Certified bond orders and spin correlations of a ring of 10 sites in the extended Hubbard model

The 10 sites have one orbital each, and the 10 bonds are 1–2–…–10 and 1–10. The Hamiltonian is H = −t Σ hᵢⱼ + U Σ nᵢ↑nᵢ↓ + V Σ (nᵢ − 1)(nⱼ − 1), where hᵢⱼ = Σσ (c†ᵢσ cⱼσ + h.c.) hops along a bond. Here t = 1, U = 2 and V = 1 on the bonds, so energies are in units of t.

Consider the lowest state of this finite lattice model with five electrons and total spin S = Sᶻ = 1/2, or the equal mixture if there are several. We bound its expectation values of four local operators X, such as h₁₂, n₁↑n₁↓ and S₁·S₂. A bond's order is ⟨hᵢⱼ⟩/2.

Bounds are rounded outwards (lower ones down, upper ones up, after a tiny safety margin that can shift even round values). Ratios and percentages come from the printed numbers.

The one-electron levels are ±2, ±1.618 (twice) and ±0.618 (twice), so five free electrons leave an open shell, with three in the two orbitals at −1.618. A Lanczos vector of spin 1/2 over 5400 determinants shows that the lowest doublet has ⟨H⟩ ≤ −6.5953, against −6.2577 for the best determinant found, a correlation energy of 0.3376. So that doublet's ⟨X⟩ lies between the least and greatest values over all moments that obey its ceiling on ⟨H⟩, make ⟨A†B⟩ a positive semidefinite matrix, and have ⟨A†Z⟩ = 0 for Z = Σnᵢ − 5 and the total Sᶻ − 1/2 and S⁺. They are also invariant under the 20 permutations of the sites that preserve H. A and B run over 1, cᵢσ, nᵢ, nᵢ↑nᵢ↓, cᵢ↑cᵢ↓ and the spins Sᵢ and the families below, together with adjoints, spin-rotated images and i ↔ j.

level | added | moments | ⟨H⟩ ≥ | room under the ceiling | room/correlation energy | seconds for all X
1 | nᵢ↓cᵢ↑ on the 10 sites | 73 | −8.8542 | 2.2589 | 669% | 0.5
2 | c†c and cc on all 45 pairs (the D, Q and G conditions); Sᶻᵢcⱼ↑ + S⁻ᵢcⱼ↓ on the 10 bonds | 539 | −6.6838 | 0.0885 | 26% | 32
3 | nᵢcⱼ↑ on the 10 bonds; c†ⱼ↓cᵢ↑cᵢ↓ on the 10 bonds; Sᶻᵢcₖ↑ + S⁻ᵢcₖ↓ on the 10 pairs i, k two bonds apart | 841 | −6.6792 | 0.0839 | 25% | 61
4 | stationarity conditions, ⟨[H, A†B]⟩ = 0, true of any eigenstate, for A and B of the form cᵢ↑ or nᵢ↓cᵢ↑ | 847 | −6.6792 | 0.0839 | 25% | 58

Each end of each interval on ⟨X⟩ has its own verified certificate.

X | level 1 | level 2 | level 3 | level 4 | symmetry-averaged trial state
h₁₂ | [0.65, 0.89] | [0.804, 0.873] | [0.806, 0.873] | [0.808, 0.870] | 0.853
n₁↑n₁↓ | [−0.001, 0.186] | [0.016, 0.047] | [0.0174, 0.0463] | [0.0216, 0.0410] | 0.0339
S₁·S₂ | [−0.33, 0.27] | [−0.081, −0.042] | [−0.0794, −0.0436] | [−0.0753, −0.0461] | −0.0640
S₁·S₃ | [−0.26, 0.33] | [−0.091, −0.031] | [−0.089, −0.031] | [−0.088, −0.032] | −0.057

Stationarity narrows the intervals by 3% for S₁·S₃ up to 33% for n₁↑n₁↓.

A worse trial state raises the ceiling. At level 3 the interval for h₁₂ then grows like this:

ceiling raised by | room | interval | width/√room
0 | 0.0839 | [0.806, 0.873] | 0.23
0.08 | 0.1639 | [0.787, 0.879] | 0.23
0.3 | 0.3839 | [0.745, 0.885] | 0.23
1 | 1.0839 | [0.640, 0.886] | 0.24

From the first row to the third, the width goes as the room to the power 0.48, near the ½ expected if the least energy at fixed ⟨X⟩ is quadratic in ⟨X⟩.